Temple's bound with a proved gap for a 13-site piece of the square lattice in the Hubbard model

The sites, with one orbital each, lie on a square grid:

 1   2   3   4   5
 6   7       8   9  10
            11  12  13

The 16 nearest-neighbour bonds are 1–2–3–4–5, 6–7, 8–9–10, 11–12–13, 1–6, 2–7, 4–8, 5–9, 8–11, 9–12 and 10–13. The Hamiltonian is H = −t Σ hᵢⱼ + U Σ nᵢ↑nᵢ↓, where hᵢⱼ = Σσ (c†ᵢσ cⱼσ + h.c.) hops along a bond. Here t = 1 and U = 4, so energies are in units of t.

With five electrons and total spin 1/2, this finite lattice model has 13,013 multiplets, with energies E₀ ≤ E₁ ≤ …. We bound E₀ from both sides, using only products of the Hamiltonian with vectors.

Bounds are rounded outwards: lower ones (including Temple's ρ) down, and upper ones (the mean energies) up. Differences and percentages come from the printed numbers.

Temple's inequality says that a state with mean energy m and variance σ² gives E₀ ≥ m − σ²/(ρ − m), provided that m < ρ ≤ E₁. It follows from ⟨(H − E₀)(H − ρ)⟩ ≥ 0. A Ritz value for E₁ is an upper bound, so it can't serve as ρ. But the repulsion is positive, so no level Eⱼ falls as U grows, and at U = 0 all are known. The one-electron levels are ±2.7156, ±2.1740, ±1.5797, ±0.9394, ±0.7219 and 0 (three times). Listing their occupations from the lowest up, the free doublets begin:

level | occupations | energy
E₀ | 221 | −11.3589
E₁ | 212 | −10.7646
E₂ | 2201 | −10.7186
E₃ | 22001 | −10.5011
E₄ | 122 | −10.2230
E₅–E₆ | 2111 | −10.1243
E₇–E₈ | 21101 | −9.9068
E₉–E₁₁ | 220001, 2200001, 22000001 | −9.7792

The free E₁ gives ρ = −10.765, but at U = 4 the best trial state has m = −10.189703, which is above it. So start from E₉ ≥ −9.780 and raise U in steps, with the start and the steps planned from the numerical low spectrum up to the final U. Eⱼ ≥ x means that at most j levels lie below x, so finding i of them in a window under x leaves at most j − i below the window, there and at all larger U. Residuals verify each value to 10⁻⁴ (0.4 s in all, without the planning).

U | known | eigenvalues found below that | conclusion
0.2 | E₉ ≥ −9.780 | −9.8011, −9.8178 | E₇ ≥ −9.818
0.7 | E₇ ≥ −9.818 | −9.8229, −9.8668, −9.9070 | E₄ ≥ −9.908
1.4 | E₄ ≥ −9.908 | −9.9128 | E₃ ≥ −9.913
2.3 | E₃ ≥ −9.913 | −9.9378, −9.9453 | E₁ ≥ −9.946

So ρ = −9.946 is valid at U = 4, whereas such a chain from E₅ or E₇ is estimated to end near −10.18 or −10.03. The trial states are Lanczos vectors grown from the free ground doublet, which has Σ⟨nᵢ↑nᵢ↓⟩ = 2×0.0423 + 0.0912 + 0.0244 + 0.0458 + 0.0153 + 0.0345 + 0.0375 + 0.0708 + 0.0149 + 0.0082 + 0.0449 + 0.0162 = 0.4883, and so m ≈ −11.3589 + 4×0.4883. The tridiagonal matrix begins with −9.41, −1.40, 2.00, 2.34, 1.37 on its diagonal and 2.41, 3.35, 6.26, 4.50 beside it. Lehmann's bound is Temple's for the vector of the same Krylov space that makes it highest. Widths are shares of the 0.785 that m gains in all.

Lanczos steps | m ≥ E₀ | σ² | ρ − m | Temple | width | Lehmann | width
0 | −9.405 | 5.81 | −0.541 | no bound | – | no bound | –
1 | −10.0755 | 0.806 | 0.1295 | −16.3 | 793% | −15.9 | 742%
2 | −10.1485 | 0.257 | 0.2025 | −11.42 | 162% | −11.11 | 122%
3 | −10.177 | 0.0639 | 0.231 | −10.46 | 36% | −10.39 | 27%
4 | −10.183 | 0.0247 | 0.237 | −10.29 | 14% | −10.252 | 8.8%
6 | −10.188 | 0.00499 | 0.242 | −10.209 | 2.7% | −10.200 | 1.5%
8 | −10.1891 | 0.00193 | 0.2431 | −10.1971 | 1.0% | −10.1924 | 0.42%
10 | −10.18952 | 0.000554 | 0.24352 | −10.1918 | 0.29% | −10.19043 | 0.12%
12 | −10.18963 | 0.000244 | 0.24363 | −10.1907 | 0.14% | −10.18996 | 0.042%
15 | −10.189692 | 0.000048 | 0.243692 | −10.18989 | 0.025% | −10.189762 | 0.0089%
20 | −10.189703 | 0.0000015 | 0.243703 | −10.189710 | 0.00089% | −10.189707 | 0.00051%

Taking E₀ ≈ −10.189703, after three steps the upper bound is off by 0.013 and Temple's by 0.27. The inequality allows the admixed states to sit at ρ, 0.244 above E₀, while their typical excitation energy σ²/(m − E₀) is 0.0639/0.013 ≈ 4.9. The numerical E₁ ≈ −9.632 in place of ρ would narrow Temple's last bracket by a factor of 2.29. Temple's last bound is −10.189710, and Lehmann's best gives −10.189707 ≤ E₀ ≤ −10.189703. This doublet is nondegenerate, with the next at least 0.243703 higher.